Free energy of the Ising model with four-spin terms on the triangle-centred kagome lattice

The infinite triangle-centred kagome lattice has sites A to E in each cell (x,y). The bonds are A–B, A–C(−1,0), A–E(0,−1), B–C, B–C(−1,0), B–D, B–E, B–E(0,−1), C–D, C–E, C–E(1,−1), D–E and their translates, where a bare letter means cell 0. Each site has a spin + or −, and δᵢⱼ is 1 for equal spins and 0 otherwise. Likewise tᵢⱼₖₗ = 1 marks four spins whose product is +. The Boltzmann weight has a factor (1/2)^δᵢⱼ for each bond and 3^(tᵢⱼₖₗ) for each set of four sites that form a ring of bonds. Z sums these weights on a box of N sites with free boundaries. Bound p = lim (ln Z)/N, which is −βf per site.

Bounds are rounded outwards (lower ones down, upper ones up), and the gaps between them come from the printed numbers.

The best product state found is uniform. By Gibbs–Bogoliubov, p is at least any state's entropy plus its mean log weight, here ln 2 + (6/5) ln(1/2) + (1/5) ln 3, so p ≥ 0.0810.

Order the sites by y, then x, then letter, and write the weight as a product of one factor W per site, which depends on that site and on a few earlier ones, its shield. Summing over the last site turns its W into a number R(shield), and so on backwards, so each site multiplies Z by between min R and max R. Moving a positive factor from some sites in one W to their translates in another leaves p unchanged, and can make R more even. Each site is numbered 0, and its shield 1, 2, … is the first k of its list, but always includes those before the semicolon, with which it interacts.
A: C(−1,0), E(0,−1); E(1,−1), E(−1,0), E(2,−1), E(−2,0), E(3,−1), E(−3,0), E(4,−1), E(−4,0)
B: A, C(−1,0), E(0,−1); E(1,−1), E(−1,0), E(2,−1), E(−2,0), E(3,−1), E(−3,0), E(4,−1)
C: B, E(1,−1); E(2,−1), E(−1,0), E(3,−1), E(−2,0), E(4,−1), E(−3,0), E(5,−1), E(−4,0)
D: C, B; E(−1,0), E(2,−1), E(−2,0), E(1,−1), E(3,−1), E(−3,0), E(4,−1), E(−4,0)
E: D, C, B; E(−1,0), E(2,−1), E(−2,0), E(1,−1), E(3,−1), E(−3,0), E(4,−1)
Shield states are listed up to reversing all spins.

With nothing moved, only the sites that interact with site 0 matter.
A: W = (1/2)^(δ₀₁ + δ₀₂), so R(++) = 1/4 + 1 = 5/4, R(+−) = 2×1/2 = 1.
B: W = (1/2)^(δ₀₁ + δ₀₂ + δ₀₃) · 3^(t₀₁₂₃), so R(+++) = 3/8 + 1 = 11/8, R(++−) = R(+−+) = R(+−−) = 1/4 + 3/2 = 7/4.
C: W = (1/2)^(δ₀₁ + δ₀₂), so R(++) = 1/4 + 1 = 5/4, R(+−) = 2×1/2 = 1.
D: W = (1/2)^(δ₀₁ + δ₀₂), so R(++) = 1/4 + 1 = 5/4, R(+−) = 2×1/2 = 1.
E: W = (1/2)^(δ₀₁ + δ₀₂ + δ₀₃) · 3^(t₀₁₂₃), so R(+++) = 3/8 + 1 = 11/8, R(++−) = R(+−+) = R(+−−) = 1/4 + 3/2 = 7/4.
Hence 1 × 11/8 × 1 × 1 × 11/8 ≤ e^(5p) ≤ 5/4 × 7/4 × 5/4 × 5/4 × 7/4, and 0.127 ≤ p ≤ 0.358.

At k = 2, move factors from 1,2 of A to 0,2 of C; 1,2 of B to 0,1 of A; 1,3 of B to 0,2 of A; 2,3 of B to 0,2 of C; 1,2 of D to 0,1 of C; 2,3 of E to 0,1 of C; 1,2 of E to 0,1 of D and 1,3 of E to 0,2 of D.
A: W = (1/2)^(δ₀₁ + δ₀₂) · (17/23)^δ₁₂ · (31/35)^(δ₀₁ + δ₀₂), so R(++) = 0.1450 + 0.7391 = 0.8841, R(+−) = 2×0.44286 ≈ 0.8857.
B: W = (1/2)^(δ₀₁ + δ₀₂ + δ₀₃) · 3^(t₀₁₂₃) · (35/31)^(δ₁₂ + δ₁₃ + δ₂₃), so R(+++) = 0.540 + 1.439 = 1.979, R(++−) = R(+−+) = R(+−−) = 0.282 + 1.694 = 1.976.
C: W = (1/2)^(δ₀₁ + δ₀₂) · (23/17)^(δ₀₁ + δ₀₂) · (31/35)^(δ₀₁ + δ₀₂), so R(++) = 0.359 + 1 = 1.359, R(+−) = 2×0.599 = 1.198.
D: W = (1/2)^(δ₀₁ + δ₀₂) · (17/23)^δ₁₂ · (31/35)^(δ₀₁ + δ₀₂), so R(++) = 0.1450 + 0.7391 = 0.8841, R(+−) = 2×0.44286 ≈ 0.8857.
E: W = (1/2)^(δ₀₁ + δ₀₂ + δ₀₃) · 3^(t₀₁₂₃) · (35/31)^(δ₁₂ + δ₁₃ + δ₂₃), so R(+++) = 0.540 + 1.439 = 1.979, R(++−) = R(+−+) = R(+−−) = 0.282 + 1.694 = 1.976.
Hence, rounding outwards, 0.8840 × 1.975 × 1.198 × 0.8840 × 1.975 ≤ e^(5p) ≤ 0.8858 × 1.979 × 1.359 × 0.8858 × 1.979, and 0.259 ≤ p ≤ 0.286.

At k = 4, move factors from 1,2 of A to 0,2 of C; 1,2 of B to 0,1 of A; 1,3 of B to 0,2 of A; 2,3 of B to 0,2 of C; 1,2 of C to 0,4 of B; 1,2 of D to 0,1 of C; 2,3 of E to 0,1 of C; 1,2 of E to 0,1 of D and 1,3 of E to 0,2 of D.
A: W = (1/2)^(δ₀₁ + δ₀₂) · (35/47)^δ₁₂ · (42/47)^(δ₀₁ + δ₀₂), so R(+−++) = R(+−+−) = R(+−−+) = R(+−−−) = 2×0.4468 = 0.8936, and otherwise R = 0.8933.
B: W = (1/2)^(δ₀₁ + δ₀₂ + δ₀₃) · 3^(t₀₁₂₃) · (47/42)^(δ₁₂ + δ₁₃ + δ₂₃) · (17/15)^δ₀₄, so R(++++) = 0.596 + 1.401 = 1.997, R(+++−) = 0.526 + 1.588 = 2.114, R(++−+) = R(+−++) = R(+−−−) = 0.317 + 1.679 = 1.996, R(++−−) = R(+−+−) = R(+−−+) = 0.280 + 1.902 = 2.182.
C: W = (1/2)^(δ₀₁ + δ₀₂) · (47/35)^δ₀₂ · (42/47)^δ₀₂ · (15/17)^δ₁₂ · (27/20)^δ₀₁ · (31/35)^δ₀₁, so R(+−++) = R(+−+−) = R(+−−+) = R(+−−−) = 0.598 + 0.600 = 1.198, and otherwise R = 1.199.
D: W = (1/2)^(δ₀₁ + δ₀₂) · (20/27)^δ₁₂ · (31/35)^(δ₀₁ + δ₀₂), so R(+−++) = R(+−+−) = R(+−−+) = R(+−−−) = 2×0.44286 ≈ 0.8857, and otherwise R = 0.8860.
E: W = (1/2)^(δ₀₁ + δ₀₂ + δ₀₃) · 3^(t₀₁₂₃) · (35/31)^(δ₁₂ + δ₁₃ + δ₂₃), so R(++++) = R(+++−) = 0.540 + 1.439 = 1.979, and otherwise R = 1.976.
Hence, rounding outwards, 0.8933 × 1.995 × 1.197 × 0.8857 × 1.975 ≤ e^(5p) ≤ 0.8937 × 2.183 × 1.199 × 0.8861 × 1.979, and 0.263 ≤ p ≤ 0.283.

Next, arbitrary moved factors are optimized for each side separately, the lower one by a local search. The upper bound is then the Markov entropy decomposition, which replaces the entropy per site by that of a site given its shield. Gaps are relative to Δ = p − 0.0811, the gain over uniformly random states, which is 0.192 at the midpoint of the best bounds.
k | shield states | p ≥ | p ≤ | gap/Δ | time
2 | 14 | 0.259 | 0.286 | 14% | 0.09 s
3 | 20 | 0.259 | 0.286 | 14% | 0.09 s
4 | 40 | 0.2710 | 0.2742 | 1.7% | 0.09 s
5 | 80 | 0.2715 | 0.2738 | 1.2% | 0.1 s
6 | 160 | 0.27244 | 0.27309 | 0.34% | 0.2 s
7 | 320 | 0.27273 | 0.27292 | 0.099% | 0.2 s
8 | 640 | 0.272800 | 0.272846 | 0.024% | 0.6 s
9 | 1,280 | 0.272814 | 0.272832 | 0.0094% | 3 s
10 | 2,560 | 0.2728207 | 0.2728248 | 0.0021% | 12 s

At k = 7, the upper bound is 0.358 with nothing moved, no better with one-site factors, 0.27539 with pairs, no better with triples and 0.27292 with four-site factors, as with all factors.

The local distribution that attains the k = 10 upper bound has, uncertified, ⟨δᵢⱼ⟩ = 0.374 and ⟨tᵢⱼₖₗ⟩ = 0.821, against 0.500 and 0.500 in the product state. With the weight 3^(tᵢⱼₖₗ) changed to w^(tᵢⱼₖₗ), w = 300/101 gives p ≤ 0.2695585 and w = 303/100 gives p ≤ 0.2760969. As p is convex in ln w, with slope (2/5)⟨tᵢⱼₖₗ⟩, chords to p ≥ 0.2728207 prove 0.8196 ≤ ⟨tᵢⱼₖₗ⟩ ≤ 0.8232, averaged over rings.